Relaxation rate of a facilitated spin chain with a softened constraint

In equilibrium the sites of an infinite chain independently hold 0 or 1, with probabilities 2/3 and 1/3. Site i is redrawn at rate 1 if at least one of the sets {i − 1}, {i + 1} and {i + 2} holds only 1's, and at rate 1/20 otherwise. Bound the generator's gap Δ.

All bounds are rounded outwards (lower ones down, upper ones up). The percentage width comes from the printed bounds, as does the percentage after “at least”, which is rounded down.

Minus the generator is H = Σhᵢ, where hᵢ = g(1 − average over site i), and the rate g depends on the context, which is written with a dot for that site. Comparison with independent sites gives Δ ≥ 1/20.

On 2 free sites (in parentheses) between fixed ones, the nonzero blocks of H are
0(00,01,10,11)00: [[2,−1,−1,0], [−2,22,0,−20], [−2,0,22,−20], [0,−40,−40,80]]/60, characteristic polynomial x(30x − 11)(30x² − 52x + 3), eigenvalues 0, (26 − √586)/30, 11/30, (26 + √586)/30
0(00,01,10,11)01 (and 1 more with this spectrum): [[21,−20,−1,0], [−40,60,0,−20], [−2,0,22,−20], [0,−40,−40,80]]/60, characteristic polynomial x(x − 1)(60x² − 123x + 25), eigenvalues 0, 0.229, 1, 1.82
0(00,01,10,11)10 (and 4 more with this spectrum): [[2,−1,−1,0], [−2,3,0,−1], [−2,0,3,−1], [0,−2,−2,4]]/3, eigenvalues 0, 1 (×2), 2

On 3 free sites, the slowest blocks of H are
0(000,001,010,011,100,101,110,111)00: [[3,−1,−1,0,−1,0,0,0], [−2,42,0,−20,0,−20,0,0], [−2,0,42,−20,0,0,−20,0], [0,−40,−40,100,0,0,0,−20], [−2,0,0,0,23,−1,−20,0], [0,−40,0,0,−2,62,0,−20], [0,0,−40,0,−40,0,100,−20], [0,0,0,−40,0,−40,−40,120]]/60, eigenvalues 0, 0.0702, 0.241, (71 − √1641)/60, 1.14, …
1(000,001,010,011,100,101,110,111)00: [[22,−1,−1,0,−20,0,0,0], [−2,42,0,−20,0,−20,0,0], [−2,0,42,−20,0,0,−20,0], [0,−40,−40,100,0,0,0,−20], [−40,0,0,0,61,−1,−20,0], [0,−40,0,0,−2,62,0,−20], [0,0,−40,0,−40,0,100,−20], [0,0,0,−40,0,−40,−40,120]]/60, eigenvalues 0, 0.149, 0.443, 1, 1.22, …

A short certificate, checked exactly, is M = 0.1{h₁,h₂} + 0.4{h₂,h₃} + 0.3{h₃,h₄} + 0.2{h₄,h₅} + 0.5{h₁,h₃} + 0.15{h₂,h₄} + 0.35{h₃,h₅} + 0.4{h₁,h₄} + 0.6{h₂,h₅} + {h₁,h₅} + ΣᵢΣ_P aᵢ(P) g(P) Pᵢ ≥ 0, where h = Σg(P) P, with one projector P for each context:
context | g | a₁, a₂, a₃, a₄, a₅ | g − Σa
0·00 | 1/20 | 0.05, −0.05, −0.05, −0.05, 0.06 | 0.09
0·01 | 1 | 0.35, 0.1, 0.3, 0.05, 0.11 | 0.09
0·10 | 1 | 0.05, 0.15, 0.4, 0.3, 0.01 | 0.09
0·11 | 1 | −0.2, 0.2, 0.65, 0.25, 0.01 | 0.09
1·00 | 1 | 0, 0.2, 0.35, 0.25, 0.11 | 0.09
1·01 | 1 | 0, 0, 0.2, 0.4, 0.31 | 0.09
1·10 | 1 | −0.15, 0.8, 0.2, 0, 0.06 | 0.09
1·11 | 1 | 0.6, 0.1, 0.6, −0.55, 0.16 | 0.09
The anticommutators have total weight 1 at each distance up to 4, as in H², and farther terms commute and have products ≥ 0. So the translates of M add up to at most H² − 0.09H, and Δ ≥ 0.09.

Upper bounds. A test function Σₓe^(ikx)uₓ gives Δ ≤ f/S, its Dirichlet form over its variance, per site. Below, [w] is 1 where the string w occurs and 0 elsewhere. For u = [000000] at k = 0, f sums probability × rate × |change|² over one direction of each move that contributes: 00000(1→0)00000 0.00578 × 1/30 × 36; 00000(1→0)00001 0.00289 × 1/30 × 25; 00000(1→0)0001 256/59049 × 1/30 × 16; 00000(1→0)001 128/19683 × 1/30 × 9; 00000(1→0)01 64/6561 × 2/3 × 4; 00000(1→0)1 32/2187 × 2/3 × 1; 10000(1→0)00000 0.00289 × 1/30 × 25; 10000(1→0)00001 0.00145 × 1/30 × 16; 10000(1→0)0001 128/59049 × 1/30 × 9; 10000(1→0)001 64/19683 × 1/30 × 4; 10000(1→0)01 32/6561 × 2/3 × 1; 1000(1→0)00000 256/59049 × 1/30 × 16; 1000(1→0)00001 128/59049 × 1/30 × 9; 1000(1→0)0001 64/19683 × 1/30 × 4; 1000(1→0)001 32/6561 × 1/30 × 1; 100(1→0)00000 128/19683 × 1/30 × 9; 100(1→0)00001 64/19683 × 1/30 × 4; 100(1→0)0001 32/6561 × 1/30 × 1; 10(1→0)00000 64/6561 × 1/30 × 4; 10(1→0)00001 32/6561 × 1/30 × 1; 1(1→0)00000 32/2187 × 2/3 × 1. S is the Fourier sum of the covariances at all distances, and both come from unrounded values. The best few distinct bounds from each length of string, with k the best multiple of π/2 or π/3 for each u:
u | mean | covariance at distance 0, 1, … | k | S | f | Δ ≤
[0] | 2/3 | 2/9 | 0 | 2/9 | 194/1215 | 97/135
[00] | 4/9 | 20/81, 8/81 | 0 | 4/9 | 296/1215 | 74/135
[01] | 2/9 | 14/81, −4/81 | 0 | 2/27 | 74/1215 | 37/45
[000] | 8/27 | 152/729, 80/729, 32/729 | 0 | 376/729 | 688/3645 | 86/235
[100] | 4/27 | 92/729, −16/729, −16/729 | π/3 | 92/729 | 20/243 | 15/23
[0000] | 16/81 | 1040/6561, 608/6561, 320/6561, 128/6561 | 0 | 3152/6561 | 908/6561 | 227/788
[00000] | 32/243 | 0.114, 0.0704, 0.0412, 0.0217, … | 0 | 0.3983 | 0.1015 | 0.255
[000000] | 64/729 | 0.0801, 0.0508, 0.0313, 0.0183, … | 0 | 0.3079 | 0.07421 | 0.242
Optimizing u on 2, 3, 7, 9 sites (2, 4, 64, 256 parameters, 0.4 s) gives Δ ≤ 0.542, 0.335, 0.203, 0.194 at k = 0.

Lower bounds. Let εₘ be the least nonzero level of m consecutive terms with the worst fixed boundary. Terms more than 2 apart commute, so their products are ≥ 0, and ‖h‖ ≤ 1. Squaring the block and adding its translates, as Knabe did, then gives Δ ≥ (mεₘ − 2²)/(m − 2), which no length below makes positive. More flexibly, a semidefinite program makes Σᵢⱼhᵢhⱼ/(m − |i − j|) − γΣhᵢ/m + Y⊗1 − 1⊗Y ≥ 0 on the block, where Y acts on the excited states of m − 1 terms, within each class of strings that they connect. Over all translates Y cancels and only distant products are missing, so H² ≥ γH and Δ ≥ γ.
m | largest matrix | εₘ ≥ | that boundary | unknowns in Y | γ | seconds
3 | 8 | 0.0701 | 0…00 | 48 | fails (≈ −0.055) | 0.02
4 | 16 | 0.0803 | 0…00 | 224 | 0.0868 | 0.05
5 | 32 | 0.0894 | 0…00 | 960 | 0.131 | 0.5
6 | 64 | 0.0964 | 0…00 | 3968 | 0.152 | 12
7 | 128 | 0.1005 | 0…00 | – | not run | 0.06
8 | 256 | 0.1022 | 0…00 | – | not run | 0.3

What mattered at m = 5. Each version of that inequality is limited by a worst block state (uncertified), whose products at distance 0, 1, … add up to about the best γ, in units of its energy. With Y = 0 it has 32, 27, 24, 14, 3% of its energy on successive terms (averaged over degenerate states), whereas Y forces equal shares.
version | % of its energy in the leading contexts | products by distance | γ
Y = 0 | 0·01: 48, 0·00: 22, 0·10: 17, 0·11: 9, the rest: 4 | 0.7887, −0.1626, −0.6818, 0.0454, 0.0235 | 0.0131
no products beyond distance 2 | 0·00: 52, 0·01: 24, 0·10: 10, 1·00: 8, the rest: 6 | 0.5014, −0.1573, −0.3015 | 0.0426
full | 0·00: 72, 0·01: 16, 0·10: 5, 1·00: 4, the rest: 3 | 0.311, −0.072, −0.172, 0.033, 0.031 | 0.131

So 0.152 ≤ Δ ≤ 0.194, a width of 22% of the upper bound. The level ε₈ ≤ 0.1023, with 1, 1, 3, 7, 13, 20, 27, 28% of its energy on successive terms, lies at least 32% below Δ: the ends put it inside the bulk gap.